8 to 33 fermions held together by a Gaussian well

N identical fermions move in the three-dimensional continuum at zero total momentum, with H = Σpᵢ²/2m + Σv(rᵢⱼ) over all pairs and v(r) = −8 exp(−r²). Units are ħ = m = 1. They have three spin states. Bound the bottom E of the spectrum when these hold 3 + 3 + 2, 4 + 4 + 1, 9 + 2 + 1 or 11 + 11 + 11 particles.

Bounds are rounded outwards (lower ones down, upper ones up), with each boson energy in the summary rounded up. Gaps come from the printed numbers.

Pairs. At zero total momentum H is the sum over pairs of ap² + v with a = 2/N (Hall–Post), so an even pair is above that operator's lowest even level, and an odd pair above its lowest odd one (0 if there is none). Even pairs outnumber odd ones by at most Σ(column − row) over the Young diagram whose columns are the spin populations.
Stars. H is also half the sum, over each choice of a central particle, of the others moving independently around it in ap² + v with a = 1/(N − 1) (Lévy-Leblond). They must fill its levels by Pauli's rule. Let Fₙ be the sum of the lowest n states; labels such as 1p count the levels within a partial wave. A spin state with n particles then contributes [(N − n)Fₙ + nFₙ₋₁]/2.
Upper bounds come from determinants of oscillator orbitals, the lowest being exp(−r²/2s), filled in the order x, y, z, xx, xy, xz, yy, …. With Q quanta, their internal kinetic energy is (Q + (3/2)(N − 1))/2s, and their potential energy is a sum of Talmi integrals Iₖ, the means of v in the densities r²ᵏ exp(−r²/2s). As v is concave in r², any tangent α + λr² lies above it, and that solvable problem bounds E from the same side (envelope theory).

N = 3 + 3 + 2. At a = 1/4 the even and odd levels are at least −4.246 and −2.120. The diagram gives 0, so at least 14 of the 28 pairs are odd, and E ≥ 14 × (−4.246) + 14 × (−2.120) ≥ −89.2. At a = 1/7 the lowest states are at or above −5.069 (1s) and −3.319 (1p ×3), so E ≥ 5 F₃ + 6 F₂ + F₁ = 5 × (−11.707) + 6 × (−8.388) + 1 × (−5.069) ≥ −114.0. The determinant has Q = 5 and ⟨H⟩ = 7.75/s + 12I₀ + 12I₁ + 4I₂. At s = 0.131, I₀, I₁, … ≈ −5.643, −4.471, −3.543, so ⟨H⟩ ≈ 59.2 − 135.5 and E ≤ −76.3. The tangent at r = 0.71 has α ≈ −7.268 and λ ≈ 4.832, so E ≤ 28α + 15.5√(16λ) ≤ −67.2.

N = 4 + 4 + 1. At a = 2/9 the even and odd levels are at least −4.433 and −2.386. The diagram gives −6, so at least 21 of the 36 pairs are odd, and E ≥ 15 × (−4.433) + 21 × (−2.386) ≥ −116.7. At a = 1/8 the lowest states are at or above −5.242 (1s) and −3.578 (1p ×3), so E ≥ 5 F₄ + 4 F₃ + 4 F₁ = 5 × (−15.976) + 4 × (−12.398) + 4 × (−5.242) ≥ −150.5. The determinant has Q = 6 and ⟨H⟩ = 9/s + (51/4)I₀ + (39/2)I₁ + (15/4)I₂. At s = 0.12, I₀, I₁, … ≈ −5.794, −4.672, −3.768, so ⟨H⟩ ≈ 75.0 − 179.1 and E ≤ −104.1. The tangent at r = 0.689 has α ≈ −7.339 and λ ≈ 4.976, so E ≤ 36α + 18√(18λ) ≤ −93.8.

N = 9 + 2 + 1. At a = 1/6 the even and odd levels are at least −4.859 and −3.006. The diagram gives −33, so on average at least 49.5 of the 66 pairs are odd, and E ≥ 16.5 × (−4.859) + 49.5 × (−3.006) ≥ −229.0. At a = 1/11 the lowest states are at or above −5.617 (1s), −4.153 (1p ×3), −2.942 (2s) and −2.799 (1d ×5), so E ≥ 1.5 F₉ + 4.5 F₈ + 5 F₂ + 6.5 F₁ = 1.5 × (−32.214) + 4.5 × (−29.415) + 5 × (−9.770) + 6.5 × (−5.617) ≥ −266.1. The determinant has Q = 14 and ⟨H⟩ = 15.25/s + (51/4)I₀ + (175/4)I₁ − (47/4)I₂ + (85/4)I₃. At s = 0.107, I₀, I₁, … ≈ −5.9808, −4.9266, −4.0581, −3.3428, so ⟨H⟩ ≈ 142.5 − 315.1 and E ≤ −172.6. The tangent at r = 0.721 has α ≈ −7.230 and λ ≈ 4.757, so E ≤ 66α + 30.5√(24λ) ≤ −151.2.

N = 11 + 11 + 11. At a = 2/33 the even and odd levels are at least −6.027 and −4.794. The diagram gives −132, so at least 330 of the 528 pairs are odd, and E ≥ 198 × (−6.027) + 330 × (−4.794) ≥ −2776. At a = 1/32 the lowest states are at or above −6.560 (1s), −5.641 (1p ×3), −4.804 (2s), −4.756 (1d ×5) and −3.989 (2p ×3), so E ≥ 33 F₁₁ + 16.5 F₁₀ = 33 × (−56.056) + 16.5 × (−52.067) ≥ −2709. The determinant has Q = 54 and ⟨H⟩ = 51/s + ⟨V⟩. At s = 0.056, ⟨H⟩ ≈ 911 − 3047 and E ≤ −2136. The tangent at r = 0.571 has α ≈ −7.657 and λ ≈ 5.774, so E ≤ 528α + 102√(66λ) ≤ −2051.

Summary. The first bound puts every pair in the even level. The gap is between the best lower bound and the upper one, relative to the size of the lower bound.
N | no Pauli rule | parity | stars | upper bound | gap
3 + 3 + 2 | −118.9 | −89.2 | −114.0 | −76.3 | 14% (parity)
4 + 4 + 1 | −159.6 | −116.7 | −150.5 | −104.1 | 11% (parity)
9 + 2 + 1 | −320.7 | −229.0 | −266.1 | −172.6 | 25% (parity)
11 + 11 + 11 | −3183 | −2776 | −2709 | −2136 | 21% (stars)
Subtracting the energy of a Gaussian state of as many bosons proves that antisymmetry costs at least −89.2 + 118.5 = 29.3 for N = 8, −116.7 + 159.2 = 42.5 for N = 9, −229.0 + 320.2 = 91.2 for N = 12 and −2709 + 3181 = 472 for N = 33.